Density-matrix conditions for a C₁₀H₁₀ hydrocarbon with one square in the Hubbard model

The molecule is C₁₀H₁₀, with the SMILES C=CC(=C)C(=C)C1=CC=C1. Its 10 carbons, numbered in that order, have one π orbital each, and the 10 bonds are 1–2–3–4, 5–6, 7–8–9–10, 3–5, 5–7 and 7–10. The Hamiltonian is H = −t Σ hᵢⱼ + U Σ nᵢ↑nᵢ↓, where hᵢⱼ = Σσ (c†ᵢσ cⱼσ + h.c.) hops along a bond. Here t = 1 and U = 6, so energies are in units of t.

We bound E₀, the lowest energy of this finite lattice model with 10 π electrons and any spin, by minimizing ⟨H⟩ under conditions that every two-electron density matrix obeys. The dual solutions are verified in interval arithmetic.

Bounds are rounded outwards (lower ones down, upper ones up, after a tiny safety margin that can shift even round values). Gaps, gains and their percentages come from the printed numbers.

The Hückel levels are ±2.299, ±1.806, ±1.071, ±0.550 and 0 (twice), so 10 free electrons leave an open shell, with two in the two orbitals at 0. The best determinant found, which breaks spin symmetry with |n↑ − n↓| up to 0.95, gives E₀ ≤ −3.180 and a Lanczos vector of spin 0 over 63,504 determinants gives E₀ ≤ −4.111, a correlation energy of 0.931.

Averaged over spin rotations and the symmetry (8↔10), the one- and two-electron density matrices have 1883 distinct entries, which fix ⟨H⟩ and are tied by ⟨Σnᵢ⟩ = 10 and ⟨c†c(Σnᵢ − 10)⟩ = 0. Condition D asks for ⟨A†A⟩ ≥ 0 for every combination A of products cc, which gives blocks of 55 singlet and 45 triplet pairs. Alone, it lets all 45 electron pairs take the ground state of two electrons with the one-body terms divided by 9. That energy is at least −0.4609 for a singlet and −0.4562 for a triplet, so E₀ ≥ 45×(−0.4609) = −20.7405. This puts 7.66 electrons in one orbital.

Q does the same for c†c†, and G for c†c less a constant, with 100 charge and 100 spin operators. T1 and T2 ask for ⟨A†A + AA†⟩ ≥ 0 with A made of ccc or of c†cc, in which three-electron terms cancel. Here their terms lie on at most two atoms or on one of the 13 connected triples. Symmetry splits the blocks further.

conditions | largest block | seconds | E₀ ≥ | gap/correlation energy
DQ | 46 | 3.2 | −6.991 | 309%
DG | 82 | 8.6 | −4.539 | 46%
DQG | 82 | 9.8 | −4.497 | 41%
DQG + T1 | 93 | 13 | −4.318 | 22%
DQG + T2 terms within a bond | 82 | 12 | −4.497 | 41%
DQG + T2 terms on any two atoms | 228 | 20 | −4.241 | 14%
DQG + T1 + T2 | 288 | 34 | −4.198 | 9.3%

The optima found violate the missing conditions by these lowest eigenvalues, for A with a unit vector of coefficients over distinct products of spin orbitals.

optimum | Q (singlet, triplet) | G (charge, spin) | T1 (spin ½, 3/2) | T2 (spin ½, 3/2)
D | −3.8, −3.8 | −15, −31 | −3.2, −2.3 | −17, −17
DQ | imposed | −0.99, −0.87 | −0.19, −0.095 | −0.97, −0.85
DG | −0.051, −0.0094 | imposed | −0.052, −0.042 | −0.080, −0.063
DQG | imposed | imposed | −0.031, −0.033 | −0.061, −0.061
DQG + T1 | imposed | imposed | imposed | −0.074, −0.041

A most violated T2 operator at the DQG optimum has 0.1%, 96.9% and 3.0% of its weight on one, two and three atoms. Of the 0.299 that T1 and T2 gain together, T1 alone brings 60% and T2 within bonds 0%. Taking one block out of DQG lowers its unrounded bound by 0.345 for G's spin block, 0.125 for G's charge block, 0.040 for D's singlets and 0.040 for Q's singlets, and by under 0.001 for D's triplets or Q's triplets. Some of the uncertified optimal moments compare with the symmetry-averaged trial state's as follows.

moment | DQ | DQG | all five | trial state
⟨n₁↑n₁↓⟩ | 0.034 | 0.040 | 0.042 | 0.041
⟨n₂↑n₂↓⟩ | 0.038 | 0.057 | 0.059 | 0.058
⟨n₃↑n₃↓⟩ | 0.042 | 0.069 | 0.075 | 0.072
⟨n₄↑n₄↓⟩ | 0.036 | 0.036 | 0.039 | 0.040
⟨n₅↑n₅↓⟩ | 0.043 | 0.070 | 0.076 | 0.073
⟨h₁₂⟩ | 1.477 | 1.000 | 1.022 | 1.042
⟨h₂₃⟩ | 0.572 | 0.654 | 0.585 | 0.530
⟨h₃₄⟩ | 1.384 | 0.906 | 0.945 | 0.981
⟨h₃₅⟩ | 0.522 | 0.641 | 0.591 | 0.511
⟨h₅₆⟩ | 1.267 | 0.877 | 0.914 | 0.967
⟨S₁·S₂⟩ | −1.652 | −0.585 | −0.586 | −0.612
⟨S₂·S₃⟩ | −0.326 | −0.251 | −0.211 | −0.178
⟨S₃·S₄⟩ | −1.466 | −0.507 | −0.516 | −0.549
⟨S₃·S₅⟩ | −0.257 | −0.231 | −0.190 | −0.157
natural occupation 4 | 1.753 | 1.385 | 1.387 | 1.423
natural occupation 5 | 1.000 | 1.000 | 1.000 | 1.000
natural occupation 6 | 1.000 | 1.000 | 0.999 | 1.000
natural occupation 7 | 0.247 | 0.616 | 0.612 | 0.577

As U varies, the first three rungs give these lower bounds.

U | best determinant | trial spin | E₀ ≤ | DQ | DG | DQG | last gap/correlation energy
−4 | −24.507 | 0 | −25.478 | −180.001 | −25.853 | −25.777 | 31%
1 | −9.200 | 0 | −9.390 | −9.950 | −9.446 | −9.436 | 24%
2 | −7.132 | 0 | −7.749 | −9.039 | −7.909 | −7.881 | 21%
4 | −4.507 | 0 | −5.478 | −7.823 | −5.824 | −5.777 | 31%
8 | −2.434 | 0 | −3.250 | −6.360 | −3.693 | −3.660 | 50%
16 | −1.241 | 0 | −1.726 | −4.785 | −2.084 | −2.070 | 71%